The best shape of cluster for the Hubbard model on the square-octagon lattice at n = 1

Spin-½ electrons move on an infinite two-dimensional lattice with sites A, B, C and D in each cell. Each cell's bonds, with the far end's cell offset in brackets, are of two types:
  α (in squares): A–B, A–D, B–C, C–D, with t = 1
  β (between squares): A–C(1,0), B–D(0,1), with t = 0.5
Each site has three bonds.

  H = −Σ_bonds t T_ij + Σ_sites (U/2) q_i²,

with T_ij = Σ_σ (c†_iσ c_jσ + h.c.) and q_i = n_i − 1. Here U = 6. There is n = 1 electron per site, and e is the ground-state energy per site.

Which of these clusters of six sites gives the highest lower bound on e? Sites are named by position, so B10 is site B of cell (1,0).
  (a) A01 B10 A11 C11 D11 C21
  (b) A00 B00 A01 D01 B10 C10
  (c) A00 B00 C00 D01 B10 C10
  (d) A00 B00 C00 A01 D01 C10
  (e) A00 B00 C00 A01 B01 D01
  (f) A00 B00 C00 A01 C01 D01
  (g) A00 A10 B10 C10 D10 C20
  (h) A00 B00 C00 D00 D01 C10
  (i) A00 B00 C00 D00 A01 D01

Bounds are rounded outwards (lower ones down, upper ones up). Gaps come from the printed numbers.

Averaging a ground state over the lattice's symmetries keeps its energy and gives equivalent terms equal means. All sites are equivalent. So if a cluster operator h has the same total coefficient, for each type of term, as one cell of H, then 4e = ⟨h⟩, which is at least the lowest level λ of h over all sectors of particle number and Sᶻ. Particle–hole symmetry makes a chemical potential unnecessary. A cluster's means refer to the lowest state of h, or to a mixture if there are several. A cell has four α bonds and two β bonds, so with the sites numbered as listed, equal weights are:
cluster | bonds | shape | weight of a bond (α, β) | of a site
(a) | α 35 45, β 14 25 36 | tree | 2, 2/3 | 2/3
(b) | α 12 34 56, β 16 24 | path | 4/3, 1 | 2/3
(c) | α 12 23 56, β 16 24 | tree | 4/3, 1 | 2/3
(d) | α 12 23 45, β 16 25 | tree | 4/3, 1 | 2/3
(e) | α 12 23 45 46, β 26 | tree | 1, 2 | 2/3
(f) | α 12 23 46 56, β 26 | tree | 1, 2 | 2/3
(g) | α 23 25 34 45, β 14 26 | 4-ring, two dangling sites | 1, 1 | 2/3
(h) | α 12 14 23 34, β 16 25 | 4-ring, two dangling sites | 1, 1 | 2/3
(i) | α 12 14 23 34 56, β 26 | 4-ring, two dangling sites | 4/5, 2 | 2/3

Upper bounds come from trial states. Uncorrelated sites, filled at random so as to minimize just the on-site terms, have energy 0. A Hartree–Fock state in a doubled cell (local spins up to 0.45, hardly any net spin) gives e ≤ −0.3527. Separate strips holding 11/12 of the bonds, in matrix-product states of bond dimension 120, give e ≤ −0.4259. A gap is the distance from a lower bound to −0.4259, relative to the energy 0.4259 gained over the uncorrelated sites.

N lists the particle numbers in one optimal mixture, with uncertified probabilities.
cluster | equal weights | optimized weights | gap | N | seconds
(a) | −0.9483 | −0.5906 | 39% | 5 (0.082), 6 (0.835), 7 (0.083) | 0.5
(b) | −1.0296 | −1.0208 | 140% | 6 | 0.3
(c) | −0.8628 | −0.5921 | 39% | 5 (0.017), 6 (0.966), 7 (0.017) | 1
(d) | −0.8885 | −0.5919 | 39% | 5 (0.096), 6 (0.805), 7 (0.099) | 0.9
(e) | −0.7051 | −0.5944 | 40% | 5 (0.025), 6 (0.950), 7 (0.025) | 0.5
(f) | −0.6945 | −0.5782 | 36% | 6 | 0.2
(g) | −0.5714 | −0.4653 | 9.3% | 5 (0.024), 6 (0.951), 7 (0.025) | 0.2
(h) | −0.5818 | −0.4706 | 10% | 6 | 0.3
(i) | −0.6015 | −0.4968 | 17% | 5 (0.04), 6 (0.92), 7 (0.04) | 0.4

Cluster (g) is best either way. Here a cluster with more bonds always gives the better optimized bound. Reweighting helps (a) most, by 0.3577.

The weights of (b) round to
  h = −3.57 T_12 − 0.43(T_34 + T_56)/2 − (T_16 + T_24)/2 + 10.69(q_1² + q_2²)/2 − 0.07(q_3² + q_5²)/2 + 1.38(q_4² + q_6²)/2.
With 0, 1, 2, … electrons the lowest levels are about 12.00, 3.05, −2.36, −3.14, −3.85, −3.97, −4.083, −3.97, −3.85, −3.14, −2.36, 3.05, 12.00. The proved minimum gives e ≥ −4.0831/4 ≥ −1.0208.

The weights of (h) round to
  h = −1.5 T_12 − 2.01(T_14 + T_23)/2 − 0.49 T_34 − (T_16 + T_25)/2 + 9.87(q_1² + q_2²)/2 + 2.15(q_3² + q_4²)/2 − 0.02(q_5² + q_6²)/2.
The levels are about 12.00, 5.33, 0.63, −0.68, −1.80, −1.82, −1.882, −1.82, −1.80, −0.68, 0.63, 5.33, 12.00. The proved minimum gives e ≥ −1.8823/4 ≥ −0.4706.

For (g), h is the sum over rows of the coefficient times the average of the operators.
operators | equal share | mean at equal shares (uncertified) | optimized coefficient, rounded
q_i², total 12:
  q_1², q_6² | 1/3 | 0.03 | −0.04
  q_2², q_4² | 1/3 | 0.17 | 9.27
  q_3², q_5² | 1/3 | 0.15 | 2.77
The terms that leave no choice add −4(T_23 + T_25 + T_34 + T_45)/4 − (T_14 + T_26)/2.
The levels are about 12.00, 6.38, 1.41, −0.62, −1.813, −1.860, −1.861, −1.860, −1.813, −0.62, 1.41, 6.38, 12.00. The proved minimum gives e ≥ −1.8613/4 ≥ −0.4654. A separate certificate, not shown, has less rounded coefficients, and its own minimum over all particle numbers gives −0.4653. Equal weights let ⟨q_2²⟩ exceed ⟨q_1²⟩ by 0.14, and the optimum brings both to about 0.12.

The gap 0.0394 of (g) splits among the terms of H by the difference of their uncertified means:
term | coefficient per site | mean in the bound | in the best trial state | part of the gap
T_ij on α bonds | −1 | 0.6848 | 0.6892 | −0.004
T_ij on β bonds | −0.25 | 0.5910 | 0.1497 | 0.110
q_i² | 3 | 0.1224 | 0.1002 | −0.067

Two shapes can share H, each adding its own λ. Pairing (g) with (a), (b), (c), (d), (e), (f), (h) or (i) gains nothing at this precision.

Result: −0.4653 ≤ e ≤ −0.4259, a gap of 9.3%. The lower bound comes from the separate certificate for cluster (g). The best mean-field energy found, −0.3527, is too high by 0.0732 to 0.1126.

With U tripled, the optimized bounds become (a) −0.1974, (b) −0.4318, (c) −0.1981, (d) −0.1981, (e) −0.1986, (f) −0.1931, (g) −0.1741, (h) −0.1747 and (i) −0.1796, so the lead is unchanged.